Three proposed lower bounds for masses 3/2, 1 and 4 and charges −1, −1/2 and 12

In the 3D continuum (ħ = 1), three particles with masses 3/2, 1 and 4 and charges −1, −1/2 and 12 have
H = p₁²/3 + p₂²/2 + p₃²/8 + 1/(2r₁₂) − 12/r₁₃ − 6/r₂₃.
E is the bottom of the spectrum at zero total momentum.
Test these claims.
(a) With reduced masses 12/11 and 0.8, the cross term p₁·p₂ vanishes for s orbitals and the repulsion is positive, so E ≥ −864/11 − 14.4.
(b) With reduced masses the bare state is exp(−144r₁₃/11 − 4.8r₂₃), where ⟨r₁₂⟩ ≤ 0.3378. Bazley's projection gives E ≥ −5112/55 + min((1/2)/0.3378, 10.8).
(c) Particle 1 has at least −864/11, and screens particle 2's attraction from 6 to 11/2, so E ≥ −864/11 − 0.8·(11/2)²/2.

Final and intermediate bounds are rounded outwards (lower ones down, upper ones up) unless marked otherwise, with their coefficients rounded in the safe direction and the masses around a fixed centre up. The gap comes from the printed bounds.

1. A trial state. Any state's mean energy bounds E from above. Put r₁₂ = x + y, r₁₃ = x + z, r₂₃ = y + z, with volume r₁₂r₁₃r₂₃ dx dy dz. For the weight exp(−αx − βy − γz), let Π = αβγ. In units of 1/Π³, the overlap (the integral of 1) is 2(α + β + γ)(αβ + αγ + βγ) − 4Π, and the integral of 1/r₁₂ is 2α²β² + (α + β + γ)Π. By parts, ψ = e^(−F) has ⟨p²⟩ = ⟨∇²F⟩/2. Take ψ = exp(−r₁₂/2 − 7r₁₃ − 2r₂₃).
ψ² has (α, β, γ) = (15, 5, 18), Π = 1350 and overlap 2·38·435 − 4·1350 = 27660. 1/r₁₂ gives 2·75² + 51300 = 62550, 1/r₁₃ gives 2·270² + 51300 = 197100 and 1/r₂₃ gives 2·90² + 51300 = 67500.
Then p₁² gives (1/2)·62550 + 7·197100 = 1410975, p₂² gives (1/2)·62550 + 2·67500 = 166275 and p₃² gives 7·197100 + 2·67500 = 1514700. The kinetic energy is (1/3)·1410975 + (1/2)·166275 + (1/8)·1514700 = 742800 and the net attraction is −(1/2)·62550 + 12·197100 + 6·67500 = 2738925.
Multiplying the exponents by λ gives ⟨H⟩ ≤ 26.8547λ² − 99.0211λ. At λ ≈ 1.844, E ≤ −99.0211²/(4·26.8547) ≤ −91.279.

2. A bound that holds. Since p₃² = (p₁ + p₂)² = p₁²/2 − p₂² + 2((1/2)p₁ + p₂)², the kinetic energy is at least that of masses 1.27 and 4/3 around a fixed centre. Without 1/(2r₁₂) the ground state is exp(−15.24r₁₃ − 8r₂₃), at −91.44 − 24 = −115.44, and the next level is 18 higher. The bare ground state has ⟨r₁₂⟩ = 3/30.48 + 3/16 − (3·15.24² + 7·15.24·8 + 3·8²)/(2·23.24³) ≤ 0.2166, so by Cauchy–Schwarz 1/(2r₁₂) is at least (1/2)/0.2166 times its projector. That lifts this one state and leaves the next level where it is.
E ≥ −115.44 + min((1/2)/0.2166, 18) ≥ −113.132.

3. The claims.
(a) comes to about −92.945, which the bounds here don't decide. The argument fails. The term (1/4)p₁·p₂ takes both signs, and a correlated state can make it negative.
(b) comes to about −91.465, which the bounds here don't decide. The argument fails. That state isn't an eigenfunction without repulsion. The term (1/4)p₁·p₂ takes both signs, and a correlated state can make it negative.
(c) comes to −90.646 (rounded down), and is false: the trial state lies at least 0.633 below it. By Newton's theorem 1/(2r₂₃) is the most that a spherical cloud can repel, so this is an upper bound.

Result: −113.132 ≤ E ≤ −91.279. The gap is 23.9% of the trial state's total binding, 91.279.